One electron in H₅⁴⁺, with neighbouring nuclei 0.5 bohr apart

Nuclei of charges 1, 1, 1, 1 and 1 are fixed with the last four 0.5 bohr from the first, in tetrahedral directions. In atomic units and in the continuum, an electron has h = −∇²/2 − Σ Zₖ/rₖ. Bound its lowest level E.

Final and intermediate bounds are rounded outwards (lower ones down, upper ones up), with their coefficients and those of P rounded in the safe direction and distances between nuclei down. Gaps come from the printed bounds.

1. The united atom. With kinetic shares 1/5, 1/5, 1/5, 1/5, 1/5, h is an average of atoms of charge 5, so E ≥ −5²/2 = −12.5.

2. One function on each nucleus. With K = (κ² − ∇²)/2, each 1/rₖ is K/κ on e^(−κrₖ) and at most K/(2κ) on its K-orthogonal complement (Coulomb Sturmians). In K's inner product their normalized overlap is S = (1 + κd)e^(−κd) at distance d. So h's nth level is at least −κ²/2 if Σ Zₖ + λₙ ≤ 2κ, where λₙ is the nth largest eigenvalue of SₖₗZₗ.
At κ = 3.64, S is at most 0.4570 (d = 0.5) and 0.2034 (d = 0.5√(8/3)), and λ₁ is at most the largest row sum with the weights 1, 0.69, 0.69, 0.69, 0.69:
nucleus 1: 1 + 2.76·0.4570 ≤ 2.262
nuclei 2, 3, 4 and 5: 1 + (0.4570 + 2.07·0.2034)/0.69 ≤ 2.273
As 5 + 2.273 ≤ 2·3.64, E ≥ −3.64²/2 ≥ −6.625.

3. Sharing between pairs of nuclei. Take a charge 1/4 from each end of 1–2, 1–3, 1–4, 1–5 and a charge 1/4 from each end of 2–3, 2–4, 2–5, 3–4, 3–5, 4–5, and share the kinetic energy in proportion to charge. That makes h an average of diatomics h′ with charges 5/2 and 5/2. Rounding a length down only lowers the lowest level of h′ (Lieb and Simon). Let R be a diatomic's length, and r₁ and r₂ the distances to its ends. Put ξ = (r₁ + r₂)/R, η = (r₂ − r₁)/R, x = η² and ψ = (ξ + c)^σ·e^(−pξ)P(x), with σ = 5R/(2p) − 1. Then h′ψ/ψ + 2p²/R² = (GP/P − f)/(2r₁r₂), where y = 1/(ξ + c),
f = σ[2pc + σ + 1 − 2(p(c² − 1) + cσ)y + (σ − 1)(c² − 1)y²] and GP = (1 − x)(p²P − 2P′ − 4xP″) + 4xP′.
By Barta's inequality, P > 0 and GP ≥ P·max f prove that h′ is at least −2p²/R². P comes from the power series, and a polynomial is nonnegative on [0, 1] if its coefficients' running sums are.
R = 0.5, p = 1.03: σ = 2.5/2.06 − 1 ≈ 0.21359, and c = 0.9 gives f ≤ 0.656 + 0.002y + 0.032y² ≤ 0.666 for 0 < y ≤ 1/1.9. P = 1 + 0.19x + 0.01x² has GP − 0.666P = 0.0149 + 0.034131x + 0.002378x² − 0.010609x³, with running sums 0.0149, 0.049031, 0.051409, 0.0408. So h′ ≥ −2·1.03²/0.5² ≥ −8.488.
R = 0.816, p = 1.51: σ = 4.08/3.02 − 1 ≈ 0.35099, and c = 0.9 gives f ≤ 1.429 − 0.020y + 0.044y² ≤ 1.431 for 0 < y ≤ 1/1.9. P = 1 + 0.4245x + 0.0522x² has GP − 1.431P = 0.0001 + 0.00094295x + 0.12042057x² − 0.11902122x³, with running sums 0.0001, 0.00104295, 0.12146352, 0.0024423. So h′ ≥ −2·1.51²/0.816² ≥ −6.849.
Hence E ≥ −0.4·8.488 − 0.6·6.849 ≥ −7.505.

4. A trial state. Put (1 + s)e^(−s) at nucleus 1, with s = 3.6r. Its kinetic energy is (3/14)·3.6², and its potential is 3.6·v(s), with v = 1/s − (1/s + 19/14 + 5s/7 + s²/7)e^(−2s).
Charge 1 at the centre: v = 9/14.
Charge 4 at distance 0.5: s = 1.8 and v ≥ 0.45551.
So E ≤ (3/14)·3.6² − 3.6·(9/14 + 4·0.45551) ≤ −6.096.

Result: −6.625 ≤ E ≤ −6.096. Relative to the trial state's total binding, 6.096, the gaps are 105% (united atom), 8.7% (Sturmians) and 23.1% (pairs of nuclei). A Gaussian basis gives −6.161 (uncertified), 0.464 above the lower bound and 0.065 below the upper. The nuclei repel by 4/0.5 + 6/(0.5√(8/3)) ≥ 15.348, so the total is at least 8.723, above the −1/2 of separated nuclei.

Second case. Nuclei of charges 1, 1, 1, 1 and 1 are fixed with the last four 0.8 bohr from the first, in tetrahedral directions.

1. The united atom. As in the last case.

2. One function on each nucleus.
At κ = 3.32, S is at most 0.2568 (d = 0.8) and 0.0698 (d = 0.8√(8/3)), and λ₁ is at most the largest row sum with the weights 1, 0.61, 0.61, 0.61, 0.61:
nucleus 1: 1 + 2.44·0.2568 ≤ 1.627
nuclei 2, 3, 4 and 5: 1 + (0.2568 + 1.83·0.0698)/0.61 ≤ 1.631
As 5 + 1.631 ≤ 2·3.32, E ≥ −3.32²/2 ≥ −5.512.

3. Sharing between pairs of nuclei. Take a charge 1/4 from each end of 1–2, 1–3, 1–4, 1–5 and a charge 1/4 from each end of 2–3, 2–4, 2–5, 3–4, 3–5, 4–5, and share the kinetic energy in proportion to charge. That makes h an average of diatomics h′ with charges 5/2 and 5/2. Rounding a length down only lowers the lowest level of h′ (Lieb and Simon).
R = 0.8, p = 1.49: σ = 4/2.98 − 1 ≈ 0.34228, and c = 0.9 gives f ≤ 1.378 − 0.017y + 0.043y² ≤ 1.381 for 0 < y ≤ 1/1.9. P = 1 + 0.41x + 0.05x² has GP − 1.381P = 0.0191 − 0.016069x + 0.131714x² − 0.111005x³, with running sums 0.0191, 0.003031, 0.134745, 0.02374. So h′ ≥ −2·1.49²/0.8² ≥ −6.938.
R = 1.30, p = 2.17: σ = 6.5/4.34 − 1 ≈ 0.49770, and c = 0.9 gives f ≤ 2.690 − 0.035y + 0.048y² ≤ 2.69 for 0 < y ≤ 1/1.9. P = 1 + x + 0.27x² has GP − 2.69P = 0.0189 + 0.07x + 1.236203x² − 1.271403x³, with running sums 0.0189, 0.0889, 1.325103, 0.0537. So h′ ≥ −2·2.17²/1.30² ≥ −5.573.
Hence E ≥ −0.4·6.938 − 0.6·5.573 = −6.119.

4. A trial state. Put (1 + s)e^(−s) at nucleus 1, with s = 2.8r. Its kinetic energy is (3/14)·2.8², and its potential is 2.8·v(s), with v = 1/s − (1/s + 19/14 + 5s/7 + s²/7)e^(−2s).
Charge 1 at the centre: v = 9/14.
Charge 4 at distance 0.8: s = 2.24 and v ≥ 0.39973.
So E ≤ (3/14)·2.8² − 2.8·(9/14 + 4·0.39973) ≤ −4.596.

Result: −5.512 ≤ E ≤ −4.596. Relative to the trial state's total binding, 4.596, the gaps are 172% (united atom), 19.9% (Sturmians) and 33.1% (pairs of nuclei). A Gaussian basis gives −4.666 (uncertified). The nuclei repel by 4/0.8 + 6/(0.8√(8/3)) ≥ 9.592, so the total is at least 4.08, above the −1/2 of separated nuclei.

Third case. Nuclei of charges 1, 1, 1, 1 and 1 are fixed with the last four 1.2 bohr from the first, in tetrahedral directions.

1. The united atom. As in the last case.

2. One function on each nucleus.
At κ = 3.13, S is at most 0.1112 (d = 1.2) and 0.0155 (d = 1.2√(8/3)), and λ₁ is at most the largest row sum with the weights 1, 0.55, 0.55, 0.55, 0.55:
nucleus 1: 1 + 2.2·0.1112 ≤ 1.245
nuclei 2, 3, 4 and 5: 1 + (0.1112 + 1.65·0.0155)/0.55 ≤ 1.249
As 5 + 1.249 ≤ 2·3.13, E ≥ −3.13²/2 ≥ −4.899.

3. Sharing between pairs of nuclei. Take a charge 1/4 from each end of 1–2, 1–3, 1–4, 1–5 and a charge 1/4 from each end of 2–3, 2–4, 2–5, 3–4, 3–5, 4–5, and share the kinetic energy in proportion to charge. That makes h an average of diatomics h′ with charges 5/2 and 5/2. Rounding a length down only lowers the lowest level of h′ (Lieb and Simon).
R = 1.2, p = 2.04: σ = 6/4.08 − 1 ≈ 0.47059, and c = 0.9 gives f ≤ 2.421 − 0.033y + 0.048y² ≤ 2.421 for 0 < y ≤ 1/1.9. P = 1 + 0.87x + 0.21x² has GP − 2.421P = 0.0006 + 0.052722x + 0.944934x² − 0.873936x³, with running sums 0.0006, 0.053322, 0.998256, 0.12432. So h′ ≥ −2·2.04²/1.2² ≥ −5.78.
R = 1.95, p = 2.96: σ = 9.75/5.92 − 1 ≈ 0.64696, and c = 0.9 gives f ≤ 4.513 − 0.025y + 0.044y² ≤ 4.513 for 0 < y ≤ 1/1.9. P = 1 + 2.12x + 1.08x² + 0.25x³ has GP − 4.513P = 0.0086 + 0.005432x + 0.113896x² + 2.099622x³ − 2.1904x⁴, with running sums 0.0086, 0.014032, 0.127928, 2.22755, 0.03715. So h′ ≥ −2·2.96²/1.95² ≥ −4.609.
Hence E ≥ −0.4·5.78 − 0.6·4.609 ≥ −5.078.

4. A trial state. Put (1 + s)e^(−s) at nucleus 1, with s = 2.2r. Its kinetic energy is (3/14)·2.2², and its potential is 2.2·v(s), with v = 1/s − (1/s + 19/14 + 5s/7 + s²/7)e^(−2s).
Charge 1 at the centre: v = 9/14.
Charge 4 at distance 1.2: s = 2.64 and v ≥ 0.35527.
So E ≤ (3/14)·2.2² − 2.2·(9/14 + 4·0.35527) ≤ −3.503.

Result: −4.899 ≤ E ≤ −3.503. Relative to the trial state's total binding, 3.503, the gaps are 257% (united atom), 39.9% (Sturmians) and 45.0% (pairs of nuclei). A Gaussian basis gives −3.565 (uncertified). The nuclei repel by 4/1.2 + 6/(1.2√(8/3)) ≥ 6.395, so the total is at least 1.496, above the −1/2 of separated nuclei.